Cutting a C₂₂H₁₄ hydrocarbon with one pentagon, three hexagons and one heptagon into fragments: lower bounds in the Hubbard model

The molecule is C₂₂H₁₄, with the SMILES C1=CC=C2C(=C1)C=CC1=CC3=CC=C4C=CC=C4C3=CC=C12. Its 22 carbons, numbered in that order, have one π orbital each, and the 26 bonds are 1–2–3–4–5–6, 7–8–…–22, 1–6, 4–22, 5–7, 9–22, 11–19 and 14–18. The Hamiltonian is H = −t Σ hᵢⱼ + U Σ nᵢ↑nᵢ↓, where hᵢⱼ = Σσ (c†ᵢσ cⱼσ + h.c.) hops along a bond. Here t = 1 and U = 4, so energies are in units of t.

We bound E₀, the lowest energy of this finite lattice model with 22 π electrons, using interacting pieces of at most seven atoms.

Bounds are rounded outwards (lower ones down, upper ones up), unless marked “about”. Gaps and percentages come from the printed numbers.

From above, the best determinant found, which breaks spin symmetry with |n↑ − n↓| up to 0.77, gives −11.374 and a matrix-product state of bond dimension 300 gives E₀ ≤ −14.134, with a hopping energy of −24.3. For a lower bound, put xᵢ = nᵢ − 1 and qᵢ = xᵢ²/2. Since Σxᵢ = 0, the on-site terms equal 4Σqᵢ, and any multiple μΣxᵢ can be subtracted. If H is cut into pieces, E₀ is at least the sum of their lowest eigenvalues, each taken over all electron numbers N and spins S (Anderson's bound).

Start with the bonds. Each term is shared equally among those of the 26 pieces that contain it. Here μ = 0. Like pieces share a row.

piece | how many | N, S | energy ≥
−h₁₂ + 2(q₁ + q₂) | 8 | 2, 0 | −1.2361
−h₃₄ + 2q₃ + (4/3)q₄ | 12 | 2, 0 | −1.3334
−h₄₅ + (4/3)(q₄ + q₅) | 6 | 2, 0 | −1.4416

So E₀ ≥ −8×1.2361 − 12×1.3334 − 6×1.4416 = −34.5392. The pieces' ground states disagree: ⟨q₄⟩ is 0.154 in {3, 4} but 0.171 in {4, 22} (the trial state has 0.134). Moving a little of a term to the piece where it contributes the higher energy raises the sum.

The next table tunes the shares, then adds a free-electron piece that spans the whole graph (its minimum is −Σ|one-electron levels|), and then lets overlapping pieces trade terms Sᵢ·Sⱼ, xᵢxⱼ and longer hops that cancel in the sum. Each entry has its own tuned μ.

pieces | how many | atoms in each | equal | tuned | free piece | trades | gap/hopping energy | seconds
bonds | 26 | 2 | −34.54 | −34.47 | −25.47 | −25.47 | 47% | 4.7
stars (an atom and its neighbours) | 22 | 3–4 | −20.52 | −17.85 | −17.85 | −17.74 | 15% | 8.1
connected triples | 38 | 3 | −22.77 | −20.72 | −20.15 | −20.01 | 24% | 25
pentagons, hexagons and heptagons | 5 | 5–7 | −18.21 | −18.12 | −17.86 | −17.72 | 15% | 57
connected sets of four | 64 | 4 | −22.61 | −17.45 | −17.45 | −16.60 | 10% | 170
bonds with all their neighbours | 26 | 4–6 | −20.07 | −16.98 | −16.98 | −15.96 | 7.5% | 130

For the bonds with all their neighbours, the three steps remove 52%, 0% and 17% of the equal shares' gap. The connected sets of four end above the pentagons, hexagons and heptagons, although the latter have up to seven atoms. Without the free piece, the tuned bonds do worse than simply dropping U, which gives about −30.52.

Here is a whole certificate on the pentagons, hexagons and heptagons, with the shares from the column “free piece” rounded. Here μ = 0. A piece's slack is its mean in the trial state less its bound.

piece | copies | N, S | energy ≥ | slack
−(h₁₂ + h₁₆ + h₂₃) − 0.7h₃₄ − 0.3h₄₅ − 0.9h₅₆ + 4(q₁ + q₂ + q₃ + q₆) + 1.7q₄ + 1.8q₅ | 1 | 6, 0 | −3.071 | 0.335
−0.5(h₄₅ + h₄,₂₂) − 0.9h₅₇ − (h₇₈ + h₈₉) − 0.3h₉,₂₂ + 2.3(q₄ + q₉) + 2.2q₅ + 4(q₇ + q₈) + 1.7q₂₂ − 0.1x₉ | 1 | 6, 0 | −2.743 | 0.796
−0.9(h₉,₁₀ + h₁₀,₁₁ + h₂₀,₂₁) − 0.6h₉,₂₂ − 0.5h₁₁,₁₉ − 0.7h₁₉,₂₀ − 0.8h₂₁,₂₂ + 1.7(q₉ + q₁₁) + 4(q₁₀ + q₂₀ + q₂₁) + 1.8q₁₉ + 2.3q₂₂ + 0.1x₉ − 0.1x₁₉ | 1 | 7, 1/2 | −3.173 | 0.617
−0.9(h₁₁,₁₂ + h₁₃,₁₄) − 0.4h₁₁,₁₉ − h₁₂,₁₃ − 0.2h₁₄,₁₈ − 0.5h₁₈,₁₉ + 2.3q₁₁ + 4(q₁₂ + q₁₃) + 2q₁₄ + 1.8q₁₈ + 2.2q₁₉ + 0.1(x₁₈ + x₁₉) | 1 | 6, 0 | −2.521 | 0.729
−0.9(h₁₄,₁₅ + h₁₇,₁₈) − 0.7h₁₄,₁₈ − (h₁₅,₁₆ + h₁₆,₁₇) + 2q₁₄ + 4(q₁₅ + q₁₆ + q₁₇) + 2.2q₁₈ − 0.1x₁₈ | 1 | 5, 1/2 | −2.574 | 0.340
−0.3(h₃₄ + h₁₉,₂₀) − 0.2(h₄₅ + h₂₁,₂₂) − 0.5(h₄,₂₂ + h₁₈,₁₉) − 0.1(h₅₆ + h₅₇ + h₉,₁₀ + h₉,₂₂ + h₁₀,₁₁ + h₁₁,₁₂ + h₁₁,₁₉ + h₁₃,₁₄ + h₁₄,₁₅ + h₁₄,₁₈ + h₁₇,₁₈ + h₂₀,₂₁) | 1 | free | −3.880 | 1.011

So E₀ ≥ −3.071 − 2.743 − 3.173 − 2.521 − 2.574 − 3.880 = −17.962. The slacks add up to 3.828, which is this certificate's gap, and 26% of that lies in the free piece. The best entry in the table of all the cuts gives −15.96 ≤ E₀ ≤ −14.134.